Stretching zero-point energy of singlet HSiCl

Consider the 2 bonds of singlet HSiCl, leaving out all other motion: 1 is Si–Cl (2.095 Å, a = 1.51 Å⁻¹); 2 is Si–H (1.526 Å, a = 1.51 Å⁻¹). With Δrᵢ a bond's extension and aᵢ its Morse parameter, let xᵢ = aᵢΔrᵢ ∈ ℝ, pᵢ = −i∂/∂xᵢ and yᵢ = 1 − exp(−xᵢ). Wilson's kinetic matrix and B3LYP/def2-TZVPP force constants, rounded and without couplings under 0.4%, give symmetric matrices g and f. In cm⁻¹, H = p·gp + y·fy, with

p·gp = 2.47p₁² + 39.5p₂² − 0.24p₁p₂,
y·fy = 26400y₁² + 25500y₂² + 1000y₁y₂.

Bound its lowest eigenvalue E. All claims are about this model, not about experiment.

Bounds, including any figure marked "at least" or "at most", are rounded outwards (lower ones down, upper ones up); within lower bounds, ε and d·η/2 are rounded up, and the bonds' energies down, while the full N is shrunk slightly. The percentages below come from the printed numbers.

Uncoupled, each bond would be a Morse oscillator with energy √(gᵢᵢfᵢᵢ) − gᵢᵢ/4, in all 254.741071 + 993.743453 = 1248.484524. Since |2gᵢⱼpᵢpⱼ| ≤ ε(gᵢᵢpᵢ² + gⱼⱼpⱼ²) for ε = |gᵢⱼ|/√(gᵢᵢgⱼⱼ), and likewise for f, paying for the cross terms leaves the shares (0.987, 0.987) of the gᵢᵢ and (0.98, 0.98) of the fᵢᵢ. So E ≥ 250.53 + 977.3 = 1227.83, and with one quantum in bond 1 the next level is at least 1725.24.

Completing a square with any vector field F(x) gives p·gp ≥ div F − F·g⁻¹F. Take F = N(y − η) for a matrix N with diagonal d, so that div F = Σdᵢ(1 − yᵢ), and put η = f⁻¹d/2. What remains is a quadratic form, and

E ≥ tr N − d·η/2 whenever f − Nᵀg⁻¹N ⪰ 0.

For N = diag(253.5, 1001.7) that matrix has the pivots 379, 0.768, and E ≥ 1255.2 − 10.36. The choice N = √(gf) makes the matrix vanish. Its trace is half the sum of the harmonic frequencies 510.6, 2007.1, which before their rounding is at least 1258.87654. It has d = (255.28, 1003.60) and η = (0.00446, 0.0196), whose unrounded values give d·η/2 ≤ 10.40044. A rounded version that passes the test exactly is N = [255.27, −1.45; 13.17, 1003.58], which gives 1248.449.

From above, take the product of exp(−bᵢ(1 − mᵢ)xᵢ + bᵢyᵢ), with b = (103.4, 25.41) and means ⟨y⟩ = m = (0.00447, 0.0196). Its energy is 619.1395 (kinetic) + 619.0252 (variances) + 10.4112 (m·fm). Ritz's method multiplies it by polynomials in y. Each distance below is to the best opposite bound, 1248.476363 or 1248.476364, relative to the anharmonic correction 10.40044.

method | bound | distance | time
N diagonal | ≥ 1244.84 | 35% | 20 ms
N full (4 entries) | ≥ 1248.47610 | 0.0025% | 4 ms
degree 0 (1 function) | ≤ 1248.576 | 0.96% | 10 ms
degree 2 (6 functions) | ≤ 1248.4778 | 0.014% | 10 ms
degree 4 (15 functions) | ≤ 1248.476367 | 3.8×10⁻⁵% | 10 ms
degree 6 (28 functions) | ≤ 1248.476364 | 9.6×10⁻⁶% | 10 ms

Temple's inequality, with the variance 0.0001675 at degree 6 and the next level's bound 1725.24, gives E ≥ 1248.476363. That beats the full N. So 1248.476363 ≤ E ≤ 1248.476364 for singlet HSiCl, and the uncoupled value is too high by at least 0.0081.

Relative to the diagonal, bonds 1 and 2 are coupled by −0.012 in g and 0.019 in f, and their y's have correlation −0.013 in the Ritz state. Ignoring it costs at most 3.7 from below (N diagonal) and at most 0.10 from above (a product).

For other masses, recalculate the full N, and the Ritz value at degree 6 with b and m adapted to the new g. A deuteron on bond 2 makes g₂₂ = 20.45 and 971.70476 ≤ E ≤ 971.70507.

Gaps and ratios use the printed bounds unless stated. Intermediate decimals and uncertified values are each rounded from full precision. The final lower bound is from Temple's inequality. The rounded N that is printed proves less.